Raising a lower bound with T1 and T2 operators, a few at a time: 6 electrons in 7 orbitals of vinyl chloride with its C1–C2 bond stretched to 2.65 Å

Vinyl chloride (C₂H₃Cl, SMILES C=CCl, with its heavy atoms numbered from the left), with its C1–C2 bond stretched from 1.32 to 2.65 Å. It lies in the xy plane. Bond lengths in Å: C2–H6 1.08. We keep 6 electrons in 7 localized RHF/6-31G* orbitals, and freeze the other 26. Filled in the mean field: 1 = σ(C2–H6), 2 = sp(C2), 3 = pz(C1). Empty: 4 = pz(C2), 5 = p(C1), 6 = σ*(C2–H6), 7 = outer pz(C1). Outer orbitals lie beyond the valence shells.

Let a_p and b_p remove an up and a down electron from orbital p, and E_pq = a_p†a_q + b_p†b_q. Then H = Σ h_pq E_pq + ½ Σ (pq|rs) (E_pq E_rs − δ_qr E_ps) is defined by these rounded integrals, with h_pq = h_qp and (pq|rs) = (qp|rs) = (rs|pq). Any others are set to zero. That can drop small repulsion integrals, apart from their mean field, which we add to h. With that and the rounding, this H is only a model of the active space. Energies are in millihartree.
h11 = −2680, h22 = −2460, h33 = −1622, h44 = −2189, h55 = −1790, h66 = −1734, h77 = −853, h12 = −162, h15 = −4, h16 = −234, h25 = −106, h26 = −28, h34 = −83, h37 = 172, h47 = 43, h56 = −12
(11|11) = 723, (11|22) = 417, (11|33) = 171, (11|44) = 482, (11|55) = 209, (11|66) = 648, (11|77) = 169, (22|22) = 623, (22|33) = 248, (22|44) = 506, (22|55) = 319, (22|66) = 424, (22|77) = 239, (33|33) = 523, (33|44) = 201, (33|55) = 499, (33|66) = 171, (33|77) = 484, (44|44) = 557, (44|55) = 246, (44|66) = 463, (44|77) = 196, (55|55) = 611, (55|66) = 210, (55|77) = 474, (66|66) = 638, (66|77) = 168, (77|77) = 478
(12|12) = 16, (14|14) = 41, (15|15) = 4, (16|16) = 156, (23|23) = 5, (24|24) = 66, (25|25) = 47, (26|26) = 29, (34|34) = 15, (35|35) = 31, (37|37) = 109, (45|45) = 6, (46|46) = 27, (47|47) = 8, (57|57) = 15
(11|12) = 14, (11|15) = −21, (11|16) = 13, (11|25) = 66, (11|26) = 41, (11|34) = 41, (11|37) = −7, (11|47) = −29, (22|12) = 18, (22|16) = 101, (22|25) = 89, (22|26) = −23, (22|34) = 36, (22|37) = −16, (22|47) = −15, (22|56) = −9, (33|15) = 15, (33|16) = 17, (33|25) = −59, (33|26) = −8, (33|34) = −52, (33|37) = −128, (33|47) = 32, (44|12) = 21, (44|15) = −8, (44|16) = 111, (44|25) = 81, (44|34) = 46, (44|37) = −11, (44|47) = −29, (44|56) = −8, (55|15) = 19, (55|16) = 29, (55|25) = −68, (55|26) = −12, (55|34) = −42, (55|37) = −140, (55|47) = 31, (55|56) = −4, (66|12) = 7, (66|15) = −18, (66|16) = −14, (66|25) = 68, (66|26) = 32, (66|34) = 38, (66|37) = −6, (66|47) = −27, (77|15) = 14, (77|16) = 17, (77|25) = −54, (77|26) = −7, (77|34) = −47, (77|37) = −128, (77|47) = 32
(12|15) = 5, (12|16) = 16, (12|25) = 5, (12|26) = 14, (12|56) = 4, (13|14) = 5, (14|17) = −6, (14|23) = 5, (14|24) = 30, (14|45) = 6, (14|46) = 29, (14|67) = −5, (15|25) = −5, (15|37) = −5, (16|25) = 24, (16|26) = −13, (16|34) = 11, (16|47) = −10, (16|56) = −9, (17|24) = −4, (17|46) = −4, (23|24) = 12, (23|35) = −8, (23|45) = 4, (24|45) = 17, (24|46) = 21, (24|67) = −4, (25|34) = 20, (25|37) = 24, (25|47) = −13, (26|56) = 8, (34|37) = 22, (34|47) = −9, (35|45) = −4, (35|57) = −13, (37|47) = −20, (45|46) = 4, (46|67) = −4

E₀ is the lowest energy of this finite-basis H for 6 electrons with total spin 0. ⟨H⟩ is linear in the moments γ_pq = ⟨E_pq⟩ and Γ(pq|rs) = ⟨E_pq E_rs⟩ − δ_qr γ_ps, the spin-free one- and two-electron reduced density matrices (RDMs). As H is real, we can take the state to be real, with γ_pq = γ_qp and Γ(pq|rs) = Γ(rs|pq) = Γ(qp|sr). Minimizing ⟨H⟩ over all values of the moments that meet a chosen set of necessary conditions is a semidefinite program, and gives a lower bound (the variational 2-RDM method, or bootstrap).

Our operators are the excitations E_pq, the triplet excitations M_pq = √6 b_p†a_q, the singlet pairs S_pq = b_q a_p + b_p a_q, the triplet pairs T_pq = √6 a_q a_p, the hole pairs S† and T†, and c_p = √2 a_p and c†. The square roots only clear fractions. Averaging a state over all directions of its spin leaves γ and Γ unchanged, so we always do so, for trial states too. Then γ and Γ determine the averages of our operators' products, through ⟨a_p†a_q⟩ = γ_pq/2, ⟨a_p†b_r†b_s a_q⟩ = [2Γ(pq|rs) + Γ(ps|rq)]/6 and ⟨a_p†a_r†a_s a_q⟩ = [Γ(pq|rs) − Γ(ps|rq)]/6, and the same with a and b exchanged.

The N-representability conditions that we impose are:
- Sum rules, two for the number of electrons and one for the total spin: Σ γ_pp = 6, Σ_r Γ(pq|rr) = 5γ_pq and Σ_r Γ(pr|rq) = −γ_pq.
- The square O†O has ⟨O†O⟩ ≥ 0 for every real combination O of the operators in a chosen basis, so that their moment matrix ⟨A†B⟩ is positive semidefinite. It has a block for each type of operator, and the constant 1 counts as type E. Complete blocks give the P (S, T), Q (S†, T†) and G (E, M) conditions.

For a cubic operator O, the three-body terms cancel in the anticommutator {O†, O} = O†O + OO†, which we take as its square. So ⟨{O†, O}⟩ ≥ 0 is one more condition on the same moments (Erdahl). Cubic operators in the basis get blocks of their own, with entries ⟨{A†, B}⟩. The blocks Ec and Ma hold the products E_pq c_r (spin 1/2) and M_pq a_r (spin 3/2), and if complete they give the T2 condition. Sc and Ta hold S_pq c_r (spin 1/2) and T_pq a_r (spin 3/2), and give T1. Not all are independent, as S_pq c_r + S_qr c_p + S_rp c_q = 0. As in the T2′ condition, block Ec can also take linear operators L′ and L″, through ⟨(O + L′)†(O + L′) + (O + L″)(O + L″)†⟩ ≥ 0. We still write this as ⟨{O†, O}⟩, counting L′ and L″ among O's terms and marking them, as in c1′ and c1″.

This H is small enough to diagonalize, so we do that first. To make a trial state, we take the main kets of the exact lowest state, and optimize and round their amplitudes. This trial state, which we don't normalize, gives an upper bound. In its kets, pq creates the singlet pair a_p†b_q† + a_q†b_p†, and pp creates a_p†b_p†.
ψ = 500|11 22 34⟩ − 476|11 25 34⟩ + 369|11 22 33⟩ − 202|11 24 35⟩ − 137|11 25 33⟩ + 127|15 22 34⟩ − 113|11 22 44⟩ − 65|11 34 55⟩ + 59|11 25 44⟩ − 49|11 22 47⟩ − 42|22 34 66⟩ + 41|25 34 66⟩ − 40|11 22 55⟩ + 40|14 22 35⟩ + 38|15 22 33⟩ − 36|11 33 55⟩ − 31|22 33 66⟩ + 30|11 44 55⟩ + 18|13 22 46⟩ − 18|15 22 44⟩ + 18|24 35 66⟩ − 16|11 33 44⟩ − 16|22 34 56⟩ + 14|11 23 46⟩ − 13|11 22 37⟩ − 13|11 22 77⟩ + 12|14 25 36⟩ + 11|25 33 66⟩ + 10|16 34 55⟩ + 10|22 44 66⟩ + 9|11 47 55⟩ − 8|12 33 55⟩ + 8|15 23 46⟩ − 8|16 22 34⟩ + 7|12 33 44⟩ − 7|12 34 55⟩ − 7|22 34 55⟩ − 6|22 33 44⟩ + 6|34 55 66⟩ − 5|11 33 66⟩ − 5|12 33 66⟩ + 5|13 24 55⟩ − 5|16 25 33⟩ − 5|25 44 66⟩ + 4|11 24 57⟩ + 4|11 25 37⟩ − 4|11 34 66⟩ − 4|16 22 33⟩ + 4|16 25 34⟩ − 4|22 33 55⟩ − 4|22 33 56⟩ − 4|22 35 46⟩ + 4|22 47 66⟩ + 3|12 47 55⟩ + 3|13 24 66⟩ − 3|13 45 66⟩ + 3|14 36 55⟩ + 3|16 22 44⟩ − 3|17 22 46⟩ + 3|33 55 66⟩ + 2|16 22 37⟩ + 2|16 25 44⟩ + 2|26 34 55⟩ + |13 25 67⟩
Its energy is U ≈ −8471.788. The orbitals hold 1.94, 1.48, 1.10, 0.89, 0.56, 0.02 and 0.00 electrons, each rounded separately. By the gap we mean U minus the lower bound, and by a gain or loss a rise or fall of the lower bound. We also use E₀ to judge our progress and decide when to stop.

We start with every linear and quadratic operator in the basis. The bound is then −8486.56.

At each step we look for single operators or small groups that would rule out the current minimizer, and shortlist them, mainly by cheap estimates that use ψ. We try each candidate by solving again, and keep the one that raises the bound most per operator. Those that we show or work through are picked afterwards: the winner, and a sample that favours large gains and violations. Choices are made before rounding, and ties or very near ties are broken arbitrarily. Gains, losses and computed bounds follow from the rounded gaps, so a very small gain or loss shows as zero. Moments, matrix entries, weights and other diagnostics are each rounded from unrounded values, so they can disagree in the last digits, or show as zero when small. Numbers are computed in floating point unless they are called proved. Proved bounds are rounded outwards, and the windows between them come from the printed numbers. By the minimizer we mean the optimal moments, taken near their analytic centre if they aren't unique.

In tables, O combines the new operators, and perhaps some already in the basis, so that its square has a negative average at the minimizer.

Steps 1 and 2, showing only what we keep:
step | gap | add | O | ⟨{O†, O}⟩ | in ψ | gain
1 | 14.77 | M43a5, M44a5 | M43a5 − 0.3 M44a5 | −0.12 | 0.040 | 1.24
2 | 13.53 | M42a7 | M43a5 − 0.3 M44a5 + 0.1 M42a7 | −0.014 | 0.029 | 0.32

The dual solution is a certificate: it writes ⟨H⟩ as the bound plus nonnegative terms, such as weighted squares. A term's slack is its value in ψ, so the slacks add up to the gap and show where the bound, or ψ, falls short. In a tight certificate, an operator's square can therefore have a large weight only if the operator nearly annihilates ψ. A certificate's split into squares isn't unique, so squares that we quote in different places can come from different splits. If a square averages to −v at the minimizer, forcing it up to zero should raise the bound by about kv²/2, where k is its stiffness. A new operator often gains more than that, since it allows other squares too. One extra solve gives the stiffness of every square: 1/k = gᵀ(∇²Φ)⁻¹g, where g is the gradient of that average with respect to the independent moments, and Φ = −μ Σ log det is the interior-point solver's barrier, summed over the blocks and scalar inequalities, at the central path's point with μ = gap/200.

Step 3. The gap is 13.21. We try 48 candidates, and show 11.
Terms with most slack, taking at most one from each block: the square of E44 + 0.99 E22 + 0.94 E66 − 3.86 + … with weight 186 has 1.3; the square of M16 − 0.66 M66 − 0.54 M11 − 0.3 M44 + … with weight 71 has 1.0.
(a) The minimizer has γ44 = 0.83 (0.89 in ψ). For A = M43a5, B = M44a5, C = M42a3 and D = M42a7,
⟨{A†, A}⟩ = 3γ44 − 2Γ(33|44) + Γ(33|55) − Γ(34|43) − Γ(35|53) − 2Γ(44|55) − Γ(45|54) = 0.159
⟨{A†, B}⟩ = −3Γ(34|44) + Γ(34|55) − Γ(35|54) = 0.509, ⟨{B†, B}⟩ = 3γ44 − 3Γ(44|44) − Γ(44|55) − 2Γ(45|54) = 1.77
⟨{A†, C}⟩ = Γ(23|35) + Γ(24|45) − Γ(25|33) + 2Γ(25|44) = 0.239, ⟨{B†, C}⟩ = Γ(24|35) − Γ(25|34) = 0.37, ⟨{C†, C}⟩ = 3γ44 + Γ(22|33) − 2Γ(22|44) − Γ(23|32) − Γ(24|42) − 2Γ(33|44) − Γ(34|43) = 1.05
⟨{A†, D}⟩ = Γ(23|75) − Γ(25|73) = −0.108, ⟨{B†, D}⟩ = Γ(24|75) − Γ(25|74) = 0.00, ⟨{C†, D}⟩ = Γ(22|37) − Γ(23|72) − Γ(34|47) − 2Γ(37|44) = −0.04, ⟨{D†, D}⟩ = 3γ44 − 2Γ(22|44) + Γ(22|77) − Γ(24|42) − Γ(27|72) − 2Γ(44|77) − Γ(47|74) = 0.92
So O = A − 0.3B − 0.1C + 0.1D has ⟨{O†, O}⟩ = −0.014, against 0.020 in ψ.
Adding M42a3 would give the enlarged matrix the lowest eigenvalue −0.015, whose eigenvector's square has stiffness 1300, which suggests a gain of 0.15. It gains 0.26.
(b) The minimizer has Γ(11|44) = 1.59 (1.73 in ψ) and Γ(14|41) = −0.81 (−0.88 in ψ; coefficient 41 in ⟨H⟩, counting every term with this moment). For A = T14a6 and B = T24a6,
⟨{A†, A}⟩ = 6 − 3γ11 − 3γ44 − 3γ66 + Γ(11|44) + Γ(11|66) − Γ(14|41) − Γ(16|61) + Γ(44|66) − Γ(46|64) = 0.056
⟨{A†, B}⟩ = −3γ12 + Γ(12|44) + Γ(12|66) − Γ(14|42) − Γ(16|62) = −0.264, ⟨{B†, B}⟩ = 6 − 3γ22 − 3γ44 − 3γ66 + Γ(22|44) + Γ(22|66) − Γ(24|42) − Γ(26|62) + Γ(44|66) − Γ(46|64) = 0.95
So O = A + 0.3B has ⟨{O†, O}⟩ = −0.017, against 0.0052 in ψ.
Adding T14a6 and T24a6 would give eigenvalue −0.016 and stiffness 1500, so we expect 0.19. They gain 0.27, though neither helps alone.
Gains from other candidates: E41c5, E42c5 and E45c2 → 0.34; M12a5, M22a5 and M32a4 → 0.64; M22a5 and M53a4 → 0.27; M31a5, M32a5 and M52a4 → 0.39; M34a5 → 0.03; M43a6 → 0.12; S26c1 → 0.25; S33c4, S44c3 and S55c3 → 0.39; S33c4 and S55c3 → 0.26.
We keep M42a3, which takes two electrons from sp(C2) and pz(C1) and puts one into pz(C2).

Step 4. The gap is 12.95. We try 48 candidates, and show 13.
Slack in each block or other part of the certificate, leaving out any that rounds to zero: E 5.4, M 3.0, S 1.6, S† 1.9, T 0.5, T† 0.2, Ma 0.4.
(a) The minimizer has Γ(11|44) = 1.59 (1.73 in ψ) and Γ(14|41) = −0.81 (−0.88 in ψ; coefficient 41 in ⟨H⟩). For A = T14a6 and B = T24a6,
⟨{A†, A}⟩ = 6 − 3γ11 − 3γ44 − 3γ66 + Γ(11|44) + Γ(11|66) − Γ(14|41) − Γ(16|61) + Γ(44|66) − Γ(46|64) = 0.058
⟨{A†, B}⟩ = −3γ12 + Γ(12|44) + Γ(12|66) − Γ(14|42) − Γ(16|62) = −0.265, ⟨{B†, B}⟩ = 6 − 3γ22 − 3γ44 − 3γ66 + Γ(22|44) + Γ(22|66) − Γ(24|42) − Γ(26|62) + Γ(44|66) − Γ(46|64) = 0.95
So O = A + 0.3B has ⟨{O†, O}⟩ = −0.016, against 0.0052 in ψ.
Adding T14a6 and T24a6 would give eigenvalue −0.014 and stiffness 1500, so we expect 0.15. They gain 0.23, though neither helps alone.
(b) The minimizer has Γ(33|44) = 0.77 (0.86 in ψ) and γ33 = 1.14 (1.10 in ψ). For A = S33c4 and B = S55c3,
⟨{A†, A}⟩ = 8 − 8γ33 − 4γ44 + 4Γ(33|33) + 4Γ(33|44) = 0.00
⟨{A†, B}⟩ = −4Γ(35|45) = 0.37, ⟨{B†, B}⟩ = 8 − 4γ33 − 8γ55 + 4Γ(33|55) + 4Γ(55|55) = 1.43
So O = A − 0.2B has ⟨{O†, O}⟩ = −0.091, against 0.041 in ψ.
Adding S33c4 and S55c3 would give eigenvalue −0.091 and stiffness 43, so we expect 0.18. They gain 0.31, and separately they gain 0.00 and 0.00.
(c) The minimizer has γ22 = 1.52 (1.48 in ψ). For A = S26c1,
⟨{A†, A}⟩ = 4 − 2γ11 − 2γ22 − 2γ66 + Γ(11|22) + Γ(11|66) + 2Γ(22|66) + 2Γ(26|62) = −0.016
So O = A has ⟨{O†, O}⟩ = −0.016, against 0.0037 in ψ.
Adding S26c1 would give eigenvalue −0.016 and stiffness 2200, so we expect 0.28. It gains 0.26.
Gains from other candidates: E41c5, E42c5 and E45c2 → 0.38; M22a3, M33a4 and M43a4 → 0.47; M22a5 and M32a4 → 0.44; M22a5 and M53a4 → 0.42; M23a4 → 0.19; M62a5 → 0.03; M64a6 → 0.04; S24c3 and S55c2 → 0.33; S33c4, S35c2 and S55c3 → 0.31; S34c2 and S55c2 → 0.22.
We keep S26c1, which takes three electrons from σ(C2–H6), sp(C2) and σ*(C2–H6).

Step 5. The gap is 12.69. We try 49 candidates, and show 4.
The off-diagonal moments that lower the minimizer's energy most, relative to ψ, are γ34 = 0.31 (0.26 in ψ; coefficient −166 in ⟨H⟩), Γ(33|34) = 0.46 (0.41 in ψ; coefficient −104 in ⟨H⟩) and Γ(16|16) = −0.190 (−0.161 in ψ; coefficient 156 in ⟨H⟩).
Gains from some candidates: M22a5 and M53a4 → 0.46; M23a4 → 0.21; S25c3, S33c4 and S55c3 → 0.32; S33c4 and S55c3 → 0.32.
A larger group can help where its members can't. So when progress is slow, we may also add many of a block's operators at once, and repeatedly drop those that the certificate needs least. Of the groups along the way that are small enough for one step (never over 14) and keep over 15% of the gain that the pruning starts with, we take the one that gains most per operator. Blocks that are hardly violated or lack fewer than four operators are left out. A dash means that the operators added gain too little to be worth pruning, or that pruning left no such group. In blocks Ec, Ma and Sc the pruning starts from only 64 of the missing operators.
block | lowest eigenvalue if complete | missing operators | gain from all | group left by pruning | its gain | per operator
Ec | −0.18 | 357 | 11.46 | E25c2, E32c3, E33c5, E42c4, E44c2, E44c5, E45c3, E45c4, E53c4, E55c2, c2′, c5′ | 0.83 | 0.069
Ma | −0.19 | 143 | 7.60 | M11a3, M11a4, M12a3, M21a3, M22a3, M22a4, M23a5, M31a5, M31a6, M32a5, M32a6, M43a4, M52a3, M54a5 | 1.71 | 0.12
Sc | −0.21 | 146 | 8.49 | S24c3, S33c2, S33c5, S34c2, S55c2 | 0.71 | 0.14
Ta | −0.025 | 35 | 0.81 | T14a6, T24a6 | 0.39 | 0.20
We keep M22a5 and M53a4.

Step 6. The gap is 12.23. We try 49 candidates, and show 10.
The minimizer has Γ(11|44) = 1.62 (1.73 in ψ) and Γ(14|41) = −0.82 (−0.88 in ψ; coefficient 41 in ⟨H⟩). For A = T14a6 and B = T24a6,
⟨{A†, A}⟩ = 6 − 3γ11 − 3γ44 − 3γ66 + Γ(11|44) + Γ(11|66) − Γ(14|41) − Γ(16|61) + Γ(44|66) − Γ(46|64) = 0.054
⟨{A†, B}⟩ = −3γ12 + Γ(12|44) + Γ(12|66) − Γ(14|42) − Γ(16|62) = −0.274, ⟨{B†, B}⟩ = 6 − 3γ22 − 3γ44 − 3γ66 + Γ(22|44) + Γ(22|66) − Γ(24|42) − Γ(26|62) + Γ(44|66) − Γ(46|64) = 0.96
So O = A + 0.3B has ⟨{O†, O}⟩ = −0.024, against 0.0052 in ψ.
Adding T14a6 and T24a6 would give eigenvalue −0.022 and stiffness 1400, so we expect 0.34. They gain 0.51, though neither helps alone.
Other candidates:
add | lowest eigenvector of the enlarged matrix | eigenvalue −v | eigenvector's square in ψ | k | kv²/2 | gain
E41c5, E42c5, E45c2 | 0.9 E42c5 − 0.3 E41c5 − 0.3 E45c2 | −0.047 | 0.061 | 180 | 0.20 | 0.24
M12a5, M32a4 | 0.7 M32a4 − 0.6 M22a5 + 0.4 M12a5 + 0.2 M43a5 + … | −0.056 | 0.038 | 210 | 0.33 | 0.47
M23a4 | 0.6 M23a4 − 0.5 M53a4 − 0.5 M43a5 + 0.3 M22a5 + … | −0.033 | 0.017 | 180 | 0.10 | 0.17
M32a4 | 0.7 M22a5 − 0.7 M32a4 − 0.2 M43a5 + 0.2 M53a4 + … | −0.037 | 0.037 | 210 | 0.14 | 0.25
M43a6 | 0.9 M43a5 − 0.2 M44a5 + 0.2 M43a6 + 0.1 M42a7 + … | −0.0066 | 0.021 | 2200 | 0.05 | 0.12
M62a5 | 0.6 M43a5 − 0.5 M53a4 + 0.5 M22a5 + 0.1 M62a5 + … | −0.0046 | 0.043 | 1500 | 0.02 | 0.05
S24c3, S33c5, S35c4 | 0.8 S33c5 + 0.6 S35c4 − 0.3 S24c3 + … | −0.045 | 0.040 | 130 | 0.13 | 0.17
S44c6 | S26c1 − 0.05 S44c6 | −0.0039 | 0.0056 | 9300 | 0.07 | 0.11
T13a5, T23a5 | T23a5 − 0.3 T13a5 | −0.020 | 0.0036 | 1300 | 0.26 | 0.42
We keep T14a6 and T24a6. To see why T14a6 and T24a6 go together, note that (T14a6)†|15 22 34⟩ = (T24a6)†|11 25 34⟩. These kets have amplitudes 127 and −476 in ψ, so they cancel in the adjoint of T14a6 + 0.27 T24a6. Its square averages to 0.0036 in ψ, against 0.074 for T14a6 alone. The new certificate has T24a6 in the square of T14a6 + 0.28 T24a6, with weight 43, and its cross terms with T24a6 supply −72 of the coefficient −324 of γ12 in ⟨H⟩.

Step 7. The gap is 11.72. We try 49 candidates, and show 7.
(a) The minimizer has Γ(22|33) = 1.77 (1.67 in ψ) and Γ(34|43) = 0.71 (0.68 in ψ; coefficient 15 in ⟨H⟩). For A = M53a4, B = M23a4, C = M22a5 and D = M43a5,
⟨{A†, A}⟩ = 3γ55 + Γ(33|44) − 2Γ(33|55) − Γ(34|43) − Γ(35|53) − 2Γ(44|55) − Γ(45|54) = 0.017
⟨{A†, B}⟩ = 3γ25 − Γ(23|35) − Γ(24|45) − 2Γ(25|33) − 2Γ(25|44) = 0.030, ⟨{B†, B}⟩ = 3γ22 − 2Γ(22|33) − 2Γ(22|44) − Γ(23|32) − Γ(24|42) + Γ(33|44) − Γ(34|43) = 0.030
⟨{A†, C}⟩ = 0, ⟨{B†, C}⟩ = Γ(23|54) − Γ(24|53) = −0.035, ⟨{C†, C}⟩ = 3γ22 − 3Γ(22|22) − Γ(22|55) − 2Γ(25|52) = 0.19
⟨{A†, D}⟩ = −3Γ(45|45) = −0.026, ⟨{B†, D}⟩ = −3Γ(24|54) = 0.004, ⟨{C†, D}⟩ = −Γ(22|34) − 2Γ(23|42) = 0.147, ⟨{D†, D}⟩ = 3γ44 − 2Γ(33|44) + Γ(33|55) − Γ(34|43) − Γ(35|53) − 2Γ(44|55) − Γ(45|54) = 0.17
So O = A − 0.9B − 0.5C + 0.5D has ⟨{O†, O}⟩ = −0.057, against 0.038 in ψ.
Adding M23a4 would give eigenvalue −0.028 and stiffness 210, so we expect 0.08. It gains 0.18.
(b) The minimizer has Γ(22|22) = 1.04 (0.98 in ψ) and Γ(22|33) = 1.77 (1.67 in ψ). For A = M22a5, B = M32a4 and C = M44a5,
⟨{A†, A}⟩ = 3γ22 − 3Γ(22|22) − Γ(22|55) − 2Γ(25|52) = 0.191
⟨{A†, B}⟩ = −2Γ(23|45) − Γ(25|43) = 0.137, ⟨{B†, B}⟩ = 3γ33 − 2Γ(22|33) + Γ(22|44) − Γ(23|32) − Γ(24|42) − 2Γ(33|44) − Γ(34|43) = 0.16
⟨{A†, C}⟩ = −Γ(22|44) − 2Γ(24|42) = 0.43, ⟨{B†, C}⟩ = Γ(23|45) + 2Γ(25|43) = −0.08, ⟨{C†, C}⟩ = 3γ44 − 3Γ(44|44) − Γ(44|55) − 2Γ(45|54) = 1.78
So O = A − 0.8B − 0.3C has ⟨{O†, O}⟩ = −0.062, against 0.073 in ψ.
Adding M32a4 would give eigenvalue −0.038 and stiffness 220, so we expect 0.16. It gains 0.25.
Gains from other candidates: E32c5, E35c2 and E42c5 → 0.09; S44c6 → 0.09; S46c3 → 0.06; T13a5 → 0.05; T23a5 and T35a6 → 0.12.
We keep M32a4, which takes two electrons from sp(C2) and pz(C2) and puts one into pz(C1).

Step 8. The gap is 11.47. We try 49 candidates, and show 10.
(a) The minimizer has Γ(35|35) = −0.044 (−0.021 in ψ; coefficient 31 in ⟨H⟩) and Γ(22|33) = 1.77 (1.67 in ψ). For A = M53a4, B = M34a5, C = M32a4 and D = M44a5,
⟨{A†, A}⟩ = 3γ55 + Γ(33|44) − 2Γ(33|55) − Γ(34|43) − Γ(35|53) − 2Γ(44|55) − Γ(45|54) = 0.016
⟨{A†, B}⟩ = 3Γ(35|35) = −0.131, ⟨{B†, B}⟩ = 3γ33 − 2Γ(33|44) − 2Γ(33|55) − Γ(34|43) − Γ(35|53) + Γ(44|55) − Γ(45|54) = 0.931
⟨{A†, C}⟩ = −3Γ(23|53) = 0.036, ⟨{B†, C}⟩ = Γ(23|35) + Γ(24|45) + 2Γ(25|33) − Γ(25|44) = −0.223, ⟨{C†, C}⟩ = 3γ33 − 2Γ(22|33) + Γ(22|44) − Γ(23|32) − Γ(24|42) − 2Γ(33|44) − Γ(34|43) = 0.159
⟨{A†, D}⟩ = 3Γ(35|45) = −0.114, ⟨{B†, D}⟩ = 3γ34 − 3Γ(34|44) − 2Γ(34|55) − Γ(35|54) = 1.133, ⟨{C†, D}⟩ = Γ(23|45) + 2Γ(25|43) = −0.071, ⟨{D†, D}⟩ = 3γ44 − 3Γ(44|44) − Γ(44|55) − 2Γ(45|54) = 1.78
So O = A + 0.6B + 0.5C − 0.3D has ⟨{O†, O}⟩ = −0.022, against 0.032 in ψ.
Adding M34a5 would give eigenvalue −0.024 and stiffness 410, so we expect 0.12. It gains 0.26.
(b) The minimizer has Γ(22|33) = 1.77 (1.67 in ψ) and Γ(33|34) = 0.46 (0.41 in ψ; coefficient −104 in ⟨H⟩). For A = M32a4, B = M32a3 and C = M42a3,
⟨{A†, A}⟩ = 3γ33 − 2Γ(22|33) + Γ(22|44) − Γ(23|32) − Γ(24|42) − 2Γ(33|44) − Γ(34|43) = 0.159
⟨{A†, B}⟩ = Γ(22|34) − Γ(23|42) − 3Γ(33|34) = −0.546, ⟨{B†, B}⟩ = 3γ33 − Γ(22|33) − 2Γ(23|32) − 3Γ(33|33) = 1.81
⟨{A†, C}⟩ = −3Γ(34|34) = 0.282, ⟨{B†, C}⟩ = 3γ34 − 2Γ(22|34) − Γ(23|42) − 3Γ(33|34) = −1.15, ⟨{C†, C}⟩ = 3γ44 + Γ(22|33) − 2Γ(22|44) − Γ(23|32) − Γ(24|42) − 2Γ(33|44) − Γ(34|43) = 0.94
So O = A + 0.5B + 0.3C has ⟨{O†, O}⟩ = −0.026, against 0.043 in ψ.
Adding M32a3 would give eigenvalue −0.023 and stiffness 300, so we expect 0.08. It gains 0.28.
Gains from other candidates: M23a4 → 0.26; M32a3, M51a5 and M52a5 → 0.57; M32a3 and M52a5 → 0.48; M41a4 → 0.03; S33c4, S33c7 and S44c3 → 0.18; S44c6 → 0.08; T13a5 → 0.04; T35a6 → 0.07.
We keep M32a3, which takes two electrons from sp(C2) and pz(C1) and puts one into pz(C1). Note that M32a4|11 22 44⟩ = M32a3|11 22 34⟩. These kets have amplitudes −113 and 500 in ψ, so they cancel in M32a4 + 0.23 M32a3. Its square averages to 0.047 in ψ, against 0.17 for M32a4 alone. The new certificate has M32a3 in the square of M43a5 − 0.85 M32a4 − 0.33 M44a5 − 0.32 M32a3 − 0.28 M42a3 + …, with weight 14, and its cross terms with M32a3 supply −30 of the coefficient −104 of Γ(33|34) in ⟨H⟩.

Step 9. The gap is 11.19. We try 31 candidates, and show 10.
(a) The minimizer has Γ(22|33) = 1.76 (1.67 in ψ) and Γ(33|44) = 0.81 (0.86 in ψ). For A = M53a4, B = M23a4 and C = M32a4,
⟨{A†, A}⟩ = 3γ55 + Γ(33|44) − 2Γ(33|55) − Γ(34|43) − Γ(35|53) − 2Γ(44|55) − Γ(45|54) = 0.016
⟨{A†, B}⟩ = 3γ25 − Γ(23|35) − Γ(24|45) − 2Γ(25|33) − 2Γ(25|44) = 0.034, ⟨{B†, B}⟩ = 3γ22 − 2Γ(22|33) − 2Γ(22|44) − Γ(23|32) − Γ(24|42) + Γ(33|44) − Γ(34|43) = 0.030
⟨{A†, C}⟩ = −3Γ(23|53) = 0.034, ⟨{B†, C}⟩ = −3Γ(23|23) = −0.026, ⟨{C†, C}⟩ = 3γ33 − 2Γ(22|33) + Γ(22|44) − Γ(23|32) − Γ(24|42) − 2Γ(33|44) − Γ(34|43) = 0.17
So O = A − 0.8B − 0.3C has ⟨{O†, O}⟩ = −0.037, against 0.025 in ψ.
Adding M23a4 would give eigenvalue −0.038 and stiffness 270, so we expect 0.19. It gains 0.36.
(b) The minimizer has Γ(22|22) = 1.04 (0.98 in ψ) and Γ(25|52) = 0.321 (0.293 in ψ; coefficient 47 in ⟨H⟩). For A = M22a5, B = M52a5, C = M44a5 and D = M51a5,
⟨{A†, A}⟩ = 3γ22 − 3Γ(22|22) − Γ(22|55) − 2Γ(25|52) = 0.207
⟨{A†, B}⟩ = 3γ25 − 3Γ(22|25) − 3Γ(25|55) = −0.031, ⟨{B†, B}⟩ = 3γ55 − Γ(22|55) − 2Γ(25|52) − 3Γ(55|55) = 0.321
⟨{A†, C}⟩ = −Γ(22|44) − 2Γ(24|42) = 0.424, ⟨{B†, C}⟩ = −2Γ(24|45) − Γ(25|44) = 0.441, ⟨{C†, C}⟩ = 3γ44 − 3Γ(44|44) − Γ(44|55) − 2Γ(45|54) = 1.78
⟨{A†, D}⟩ = −2Γ(12|25) − Γ(15|22) = −0.034, ⟨{B†, D}⟩ = −Γ(12|55) − 2Γ(15|52) = 0.363, ⟨{C†, D}⟩ = −2Γ(14|45) − Γ(15|44) = −0.06, ⟨{D†, D}⟩ = 3γ55 − Γ(11|55) − 2Γ(15|51) − 3Γ(55|55) = 1.42
So O = A + B − 0.5C − 0.2D has ⟨{O†, O}⟩ = −0.041, against 0.20 in ψ.
Adding M51a5 and M52a5 would give eigenvalue −0.060 and stiffness 84, so we expect 0.15. They gain 0.29, and separately they gain 0.02 and 0.20.
Gains from other candidates: M42a4 → 0.21; M52a5 → 0.20; M63a4 → 0.03; M72a4 → 0.10; M74a5 → 0.21; S44c6 → 0.09; T13a5 → 0.04; T35a6 → 0.10.
We keep M23a4, which takes two electrons from pz(C1) and pz(C2) and puts one into sp(C2).

Step 10. The gap is 10.83. We try 48 candidates, and show 9.
add | eigenvector | −v | in ψ | k | kv²/2 | gain
M12a5 | 0.6 M32a4 − 0.6 M22a5 + 0.4 M12a5 + 0.2 M44a5 + … | −0.023 | 0.043 | 470 | 0.12 | 0.19
M31a3 | 0.6 M43a5 − 0.5 M32a4 + 0.3 M53a4 + 0.05 M31a3 + … | −0.0059 | 0.021 | 2500 | 0.04 | 0.11
M34a5 | 0.7 M53a4 + 0.4 M34a5 − 0.4 M44a5 + 0.4 M22a5 + … | −0.026 | 0.025 | 290 | 0.10 | 0.10
M41a4 | 0.6 M43a5 + 0.5 M53a4 − 0.4 M23a4 − 0.07 M41a4 + … | −0.011 | 0.024 | 1700 | 0.10 | 0.18
M74a5 | 0.8 M32a4 − 0.4 M22a5 − 0.3 M43a5 − 0.1 M74a5 + … | −0.0075 | 0.019 | 2900 | 0.08 | 0.16
S44c6 | S26c1 − 0.05 S44c6 | −0.0034 | 0.0055 | 9000 | 0.05 | 0.08
S66c5 | S26c1 − 0.013 S66c5 | −0.0011 | 0.0045 | 12000 | 0.01 | 0.02
T13a5, T35a6 | T14a6 + 0.3 T24a6 + 0.06 T13a5 − 0.05 T35a6 | −0.0091 | 0.013 | 2000 | 0.08 | 0.18
T35a6 | T14a6 + 0.3 T24a6 − 0.05 T35a6 | −0.0049 | 0.0091 | 5200 | 0.06 | 0.11
We keep M12a5, which takes two electrons from sp(C2) and p(C1) and puts one into σ(C2–H6).

Step 11. The gap is 10.64. We try 48 candidates, and show 10.
(a) The minimizer has Γ(11|44) = 1.64 (1.73 in ψ) and Γ(14|41) = −0.84 (−0.88 in ψ; coefficient 41 in ⟨H⟩). For A = T14a6, B = T24a6 and C = T13a5,
⟨{A†, A}⟩ = 6 − 3γ11 − 3γ44 − 3γ66 + Γ(11|44) + Γ(11|66) − Γ(14|41) − Γ(16|61) + Γ(44|66) − Γ(46|64) = 0.0762
⟨{A†, B}⟩ = −3γ12 + Γ(12|44) + Γ(12|66) − Γ(14|42) − Γ(16|62) = −0.273, ⟨{B†, B}⟩ = 6 − 3γ22 − 3γ44 − 3γ66 + Γ(22|44) + Γ(22|66) − Γ(24|42) − Γ(26|62) + Γ(44|66) − Γ(46|64) = 0.980
⟨{A†, C}⟩ = Γ(34|56) − Γ(36|54) = −0.071, ⟨{B†, C}⟩ = 0, ⟨{C†, C}⟩ = 6 − 3γ11 − 3γ33 − 3γ55 + Γ(11|33) + Γ(11|55) − Γ(13|31) − Γ(15|51) + Γ(33|55) − Γ(35|53) = 0.98
So O = A + 0.3B + 0.07C has ⟨{O†, O}⟩ = −0.0045, against 0.010 in ψ.
Adding T13a5 would give eigenvalue −0.0047 and stiffness 2500, so we expect 0.03. It gains 0.06.
(b) The minimizer has γ22 = 1.508 (1.481 in ψ). For A = S26c1 and B = S44c6,
⟨{A†, A}⟩ = 4 − 2γ11 − 2γ22 − 2γ66 + Γ(11|22) + Γ(11|66) + 2Γ(22|66) + 2Γ(26|62) = 0
⟨{A†, B}⟩ = −2Γ(14|24) = 0.067, ⟨{B†, B}⟩ = 8 − 8γ44 − 4γ66 + 4Γ(44|44) + 4Γ(44|66) = 1.32
So O = A − 0.05B has ⟨{O†, O}⟩ = −0.0034, against 0.0055 in ψ.
Adding S44c6 would give eigenvalue −0.0034 and stiffness 8900, so we expect 0.05. It gains 0.08.
(c) The minimizer has Γ(33|33) = 0.30 (0.25 in ψ) and Γ(34|43) = 0.705 (0.678 in ψ; coefficient 15 in ⟨H⟩). For A = M33a4, B = M54a5 and C = M22a3,
⟨{A†, A}⟩ = 3γ33 − 3Γ(33|33) − Γ(33|44) − 2Γ(34|43) = 0.249
⟨{A†, B}⟩ = Γ(33|55) + 2Γ(35|53) = −0.453, ⟨{B†, B}⟩ = 3γ55 − Γ(44|55) − 2Γ(45|54) − 3Γ(55|55) = 0.853
⟨{A†, C}⟩ = Γ(22|34) + 2Γ(23|42) = −0.142, ⟨{B†, C}⟩ = 0, ⟨{C†, C}⟩ = 3γ22 − 3Γ(22|22) − Γ(22|33) − 2Γ(23|32) = 0.77
So O = A + 0.5B + 0.2C has ⟨{O†, O}⟩ = −0.017, against 0.034 in ψ.
Adding M22a3, M33a4 and M54a5 would give eigenvalue −0.013 and stiffness 87, so we expect 0.01. They gain 0.01.
Gains from other candidates: M13a4 → 0.07; M21a5 → 0.05; M34a5 → 0.17; M43a6 → 0.06; M61a5 → 0.04; M74a5 → 0.18; S55c2, S55c6 and S56c2 → 0.06.
We keep M74a5, which takes two electrons from pz(C2) and p(C1) and puts one into outer pz(C1). The new certificate has M74a5 in the square of M32a4 − 0.73 M43a5 − 0.59 M22a5 − 0.18 M74a5 + …, with weight 13, and its cross terms with M74a5 supply −10 of the coefficient −18 of Γ(34|74) in ⟨H⟩.

Step 12. The gap is 10.46. We try 48 candidates, and show 4.
Gains from some candidates: M34a5 → 0.17; M41a4 → 0.15; S12c6 → 0.03; S44c6 → 0.09.
We again add many operators at once and prune them. In blocks Ec, Ma and Sc the pruning starts from only 64 of the missing operators.
block | lowest eigenvalue if complete | missing operators | gain from all | group left by pruning | its gain | per operator
Ec | −0.095 | 357 | 9.23 | – | – | –
Ma | −0.094 | 136 | 5.37 | M11a3, M11a6, M12a3, M12a6, M21a2, M21a3, M21a6, M22a3, M22a6, M31a3, M51a5, M52a4, M53a5 | 0.97 | 0.075
Sc | −0.085 | 146 | 6.34 | – | – | –
Ta | −0.017 | 33 | 0.45 | T12a3, T12a4, T12a6, T13a5, T14a5, T24a5, T35a6 | 0.24 | 0.034
We keep M34a5, which takes two electrons from pz(C2) and p(C1) and puts one into pz(C1).

Step 13. The gap is 10.29. We try 48 candidates, and show 6.
Gains from some candidates: M13a4 → 0.11; M41a4 → 0.15; S44c6 → 0.09; T12a5, T12a6 and T34a6 → 0.01; T12a6 and T34a6 → 0.01; T13a5 → 0.05.
We again add many operators at once and prune them. In blocks Ec, Ma and Sc the pruning starts from only 64 of the missing operators.
block | lowest eigenvalue if complete | missing operators | gain from all | group left by pruning | its gain | per operator
Ec | −0.088 | 357 | 9.06 | – | – | –
Ma | −0.088 | 135 | 5.20 | M11a6, M12a6, M21a2, M21a5, M21a6, M22a6, M31a3, M31a4, M31a6, M32a6, M51a2, M51a5, M51a6 | 1.20 | 0.092
Sc | −0.081 | 146 | 6.17 | S11c4, S12c6, S13c6, S24c1, S26c4, S44c6, S46c1 | 0.45 | 0.064
Ta | −0.017 | 33 | 0.46 | T12a6, T13a6, T14a5, T15a6, T23a5, T23a6, T24a5, T35a6, T45a6 | 0.24 | 0.027
We keep M41a4, which takes two electrons from σ(C2–H6) and pz(C2) and puts one into pz(C2).

Step 14. The gap is 10.14. We try 46 candidates, and show 6.
add | eigenvector | −v | in ψ | k | kv²/2 | gain
M11a3, M22a3, M53a5 | 0.7 M22a3 + 0.6 M11a3 − 0.4 M53a5 | −0.00052 | 0.010 | 3200 | <0.01 | 0.00
M21a5 | 0.6 M22a5 − 0.3 M21a5 − 0.3 M44a5 − 0.3 M43a5 + … | −0.016 | 0.037 | 580 | 0.07 | 0.17
M61a2 | 0.7 M22a5 − 0.6 M32a4 − 0.3 M12a5 − 0.017 M61a2 + … | −0.0013 | 0.027 | 3800 | <0.01 | 0.02
S12c6 | 0.9 S12c6 − 0.5 S26c1 | −0.0094 | 0.0053 | 730 | 0.03 | 0.04
S16c2 | 0.8 S26c1 + 0.6 S16c2 | −0.0036 | 0.0020 | 4600 | 0.03 | 0.04
T13a5 | T14a6 + 0.3 T24a6 + 0.06 T13a5 | −0.0036 | 0.0075 | 3000 | 0.02 | 0.05
We keep M21a5, which takes two electrons from σ(C2–H6) and p(C1) and puts one into sp(C2). The new certificate has M21a5 in the square of M43a5 − 0.79 M22a5 + 0.49 M53a4 + 0.36 M21a5 + …, with weight 8.4, and its cross terms with M21a5 supply 14 of the coefficient 36 of Γ(12|22) in ⟨H⟩.

At steps 1 and 2 we also tried adding many operators at once and pruning them, but got no better small group. With 17 operators added, the bound is −8481.76 and the gap is 9.97. We stop here, after trying two more steps and undoing them, because they gain little per operator. The first one's best candidate, M42a4, would gain only 0.08. Adding many operators at once and pruning them gives no better small group.

To judge what completing one block would gain, we can add up kv²/2 over the negative eigenvectors that it would have at the last minimizer:
block | lowest eigenvalue | Σ kv²/2 | gain
Ma | −0.080 | 4.1 | 4.88
Sc | −0.076 | 3.8 | 5.85
Ta | −0.018 | 0.20 | 0.35
Completing every cubic block would leave a gap of 1.127.

To see which of the first 13 choices still matter, we take each out of the final basis in turn:
operators | gain when added | loss if removed now
M43a5, M44a5 | 1.24 | 1.58
M42a7 | 0.32 | 0.20
M42a3 | 0.26 | 0.33
S26c1 | 0.26 | 0.38
M22a5, M53a4 | 0.46 | 1.72
T14a6, T24a6 | 0.51 | 0.49
M32a4 | 0.25 | 0.67
M32a3 | 0.28 | 0.25
M23a4 | 0.36 | 0.43
M12a5 | 0.19 | 0.26
M74a5 | 0.18 | 0.16
M34a5 | 0.17 | 0.20
M41a4 | 0.15 | 0.24

The sum-of-squares certificate for the conditions that we chose, rounded to rational numbers and verified in exact arithmetic, proves E₀ ≥ −8481.76. These are some of its main squares:
weight | operator | slack
345 | E11 + 0.97 E66 + 0.53 E44 − 2.78 + … | 0.8
81 | E22 + 0.72 E44 + 0.5 E25 − 2.06 + … | 0.4
46 | M66 + 0.86 M11 + 0.55 M33 + 0.54 M44 + … | 0.2
41 | T14a6 + 0.28 T24a6 | 0.2
15 | M43a5 − 0.67 M32a4 − 0.37 M42a3 − 0.34 M32a3 + … | 0.4
8.4 | M22a5 − 0.74 M32a4 − 0.48 M44a5 − 0.37 M12a5 + … | 0.5
The sum M33 + M44 is √6 times the spin-lowering operator of pz(C1) and pz(C2) together, whose spins largely cancel: its square averages to 0.73 in ψ, against 2.6 for M33 alone.
Since T14a6 takes an electron from the nearly empty σ*(C2–H6), and its adjoint puts an electron into the nearly full σ(C2–H6), both nearly annihilate ψ, and its square averages to only 0.074 there.
Note that M42a3|11 22 33⟩ = −M32a3|11 22 34⟩. These kets have amplitudes 369 and 500 in ψ, so they cancel in M42a3 + 0.74 M32a3. Its square averages to 0.14 in ψ, against 0.68 for M42a3 alone.

With the trial state, we have proved −8481.76 ≤ E₀ ≤ −8471.78, a window of 9.98. Our earlier diagonalization gave E₀ ≈ −8472.13, so the lower bound is off by 9.63 and the upper by 0.35.